The zero-point energy of springs on a square with a triangular roof

Each site has a position x and a momentum p = −i∂/∂x. Enclose the lowest eigenvalue E₀ of
  (a) 2H = Σ pᵢ² + x₁² + x₂² + 2x₃² + 2x₄² + x₅² + 2(x₁ − x₂)² + (x₁ − x₄)² + 2(x₁ − x₅)² + (x₂ − x₃)² + 2(x₂ − x₅)² + (x₃ − x₄)²
  (b) 2H = Σ pᵢ² + x₁² + x₂² + 2x₃² + 2x₄² + x₅² + 2(x₁ − x₂)² + 4(x₁ − x₄)² + 2(x₁ − x₅)² + 4(x₂ − x₃)² + 2(x₂ − x₅)² + (x₃ − x₄)²
  (c) 2H = Σ pᵢ² + 3x₁² + 3x₂² + 3x₃² + 3x₄² + 3x₅² + 4(x₁ − x₂)² + 4(x₁ − x₄)² + 4(x₁ − x₅)² + 4(x₂ − x₃)² + 4(x₂ − x₅)² + 4(x₃ − x₄)²

Bounds are rounded outwards (lower ones down, upper ones up), and the rounded matrix W has its diagonal lowered where the proof needs it. Percentages come from the rounded numbers as printed.

(a) The potential is xᵀKx/2, with K = [[6, −2, 0, −1, −2], [−2, 6, −1, 0, −2], [0, −1, 4, −1, 0], [−1, 0, −1, 4, 0], [−2, −2, 0, 0, 5]]. Dropping the springs gives E₀ ≥ 3/2 + √2 ≥ 2.9142, and a product of Gaussians gives E₀ ≤ ½Σ√Kᵢᵢ = 2 + √5/2 + √6 ≤ 5.5676. The exact answer is ½ tr √K, so let W be a rounded, symmetric √K. With A = ∇ + Wx and R = K − W², 2H = A†·A + ΣWᵢᵢ + xᵀRx. If R is diagonally dominant then R ⪰ 0, and ½ tr W is a lower bound. The energy of the state exp(−xᵀWx/2) exceeds that by ¼ tr(RW⁻¹), which is at most (tr R)/(4w) if W ⪰ w > 0.

Take W = [[2.2, −0.5, 0, −0.2, −0.5], [−0.5, 2.2, −0.2, 0, −0.5], [0, −0.2, 1.8, −0.3, 0], [−0.2, 0, −0.3, 1.8, 0], [−0.5, −0.5, 0, 0, 2]].
Then R = [[0.62, −0.05, −0.16, −0.2, −0.15], [−0.05, 0.62, −0.2, −0.16, −0.15], [−0.16, −0.2, 0.63, 0.08, −0.1], [−0.2, −0.16, 0.08, 0.63, −0.1], [−0.15, −0.15, −0.1, −0.1, 0.5]], whose diagonal dominates by 0.06, 0.06, 0.09, 0.09, 0. So E₀ ≥ 5. Gershgorin's discs give w = 1, and E₀ ≤ 5 + 3/(4·1) = 23/4 = 5.75, which does not improve on the earlier upper bound.

Take W = [[2.3, −0.5, −0.05, −0.25, −0.5], [−0.5, 2.3, −0.25, −0.05, −0.5], [−0.05, −0.25, 1.9, −0.25, −0.05], [−0.25, −0.05, −0.25, 1.9, −0.05], [−0.5, −0.5, −0.05, −0.05, 2.05]].
Then R = [[0.145, 0.025, −0.0025, −0.0125, −0.09], [0.025, 0.145, −0.0125, −0.0025, −0.09], [−0.0025, −0.0125, 0.26, −0.0775, 0.035], [−0.0125, −0.0025, −0.0775, 0.26, 0.035], [−0.09, −0.09, 0.035, 0.035, 0.2925]], whose diagonal dominates by 0.015, 0.015, 0.1325, 0.1325, 0.0425. So E₀ ≥ 5.225. Gershgorin's discs give w = 0.95, and E₀ ≤ 5.225 + 1.1025/(4·0.95) = 8383/1520 ≤ 5.5152.

Hence 5.225 ≤ E₀ ≤ 5.5152, a gap of 11% of the upper bound on what the springs add (5.5152 − 2.9142 = 2.601). Numerically (uncertified) E₀ ≈ 5.3577, so the upper bound has 54% of the slack.

(b) Now K = [[9, −2, 0, −4, −2], [−2, 9, −4, 0, −2], [0, −4, 7, −1, 0], [−4, 0, −1, 7, 0], [−2, −2, 0, 0, 5]]. Without springs, E₀ ≥ 3/2 + √2 ≥ 2.9142, and a product of Gaussians gives E₀ ≤ ½Σ√Kᵢᵢ = 3 + √5/2 + √7 ≤ 6.7638.

Keeping only the diagonal and the bonds, take W = [[2.6, −0.4, 0, −0.8, −0.5], [−0.4, 2.6, −0.8, 0, −0.5], [0, −0.8, 2.2, −0.2, 0], [−0.8, 0, −0.2, 2.2, 0], [−0.5, −0.5, 0, 0, 1.8]].
Then R = [[1.19, −0.17, −0.48, −0.16, 0], [−0.17, 1.19, −0.16, −0.48, 0], [−0.48, −0.16, 1.48, −0.12, −0.4], [−0.16, −0.48, −0.12, 1.48, −0.4], [0, 0, −0.4, −0.4, 1.26]], whose diagonal dominates by 0.38, 0.38, 0.32, 0.32, 0.46. So E₀ ≥ 5.7. Gershgorin's discs give w = 0.8, and E₀ ≤ 5.7 + 6.6/(4·0.8) = 7.7625, which does not improve on the earlier upper bound.

Take W = [[2.75, −0.4, −0.1, −0.75, −0.45], [−0.4, 2.75, −0.75, −0.1, −0.45], [−0.1, −0.75, 2.45, −0.25, −0.1], [−0.75, −0.1, −0.25, 2.45, −0.1], [−0.45, −0.45, −0.1, −0.1, 2.05]].
Then R = [[0.5025, −0.1525, −0.0125, −0.21, −0.105], [−0.1525, 0.5025, −0.21, −0.0125, −0.105], [−0.0125, −0.21, 0.3525, 0.065, 0.0425], [−0.21, −0.0125, 0.065, 0.3525, 0.0425], [−0.105, −0.105, 0.0425, 0.0425, 0.3725]], whose diagonal dominates by 0.0225, 0.0225, 0.0225, 0.0225, 0.0775. So E₀ ≥ 6.225. Gershgorin's discs give w = 0.95, and E₀ ≤ 6.225 + 2.0825/(4·0.95) = 2059/304 ≤ 6.7731, which does not improve on the earlier upper bound.

Hence 6.225 ≤ E₀ ≤ 6.7638, a gap of 14% of the upper bound on what the springs add (6.7638 − 2.9142 = 3.8496). Numerically E₀ ≈ 6.4180, so the upper bound has 64% of the slack.

(c) Now K = [[15, −4, 0, −4, −4], [−4, 15, −4, 0, −4], [0, −4, 11, −4, 0], [−4, 0, −4, 11, 0], [−4, −4, 0, 0, 11]]. Without springs, E₀ ≥ 5√3/2 ≥ 4.3301, and a product of Gaussians gives E₀ ≤ ½Σ√Kᵢᵢ = 3√11/2 + √15 ≤ 8.8480.

Keeping only the diagonal and the bonds, take W = [[3.5, −0.6, 0, −0.6, −0.6], [−0.6, 3.5, −0.6, 0, −0.6], [0, −0.6, 2.9, −0.7, 0], [−0.6, 0, −0.7, 2.9, 0], [−0.6, −0.6, 0, 0, 2.9]].
Then R = [[1.67, −0.16, −0.78, −0.16, −0.52], [−0.16, 1.67, −0.16, −0.78, −0.52], [−0.78, −0.16, 1.74, 0.06, −0.36], [−0.16, −0.78, 0.06, 1.74, −0.36], [−0.52, −0.52, −0.36, −0.36, 1.87]], whose diagonal dominates by 0.05, 0.05, 0.38, 0.38, 0.11. So E₀ ≥ 7.85. Gershgorin's discs give w = 1.6, and E₀ ≤ 7.85 + 8.69/(4·1.6) = 5893/640 ≤ 9.2079, which does not improve on the earlier upper bound.

Take W = [[3.65, −0.6, −0.1, −0.6, −0.65], [−0.6, 3.65, −0.6, −0.1, −0.65], [−0.1, −0.6, 3.1, −0.65, −0.1], [−0.6, −0.1, −0.65, 3.1, −0.1], [−0.65, −0.65, −0.1, −0.1, 3.1]].
Then R = [[0.525, −0.1625, −0.14, −0.14, −0.0725], [−0.1625, 0.525, −0.14, −0.14, −0.0725], [−0.14, −0.14, 0.5875, −0.1, 0.1], [−0.14, −0.14, −0.1, 0.5875, 0.1], [−0.0725, −0.0725, 0.1, 0.1, 0.525]], whose diagonal dominates by 0.01, 0.01, 0.1075, 0.1075, 0.18. So E₀ ≥ 8.3. Gershgorin's discs give w = 1.6, and E₀ ≤ 8.3 + 2.75/(4·1.6) = 5587/640 ≤ 8.7297.

Hence 8.3 ≤ E₀ ≤ 8.7297, a gap of 9.8% of the upper bound on what the springs add (8.7297 − 4.3301 = 4.3996). Numerically E₀ ≈ 8.5028, so the upper bound has 53% of the slack.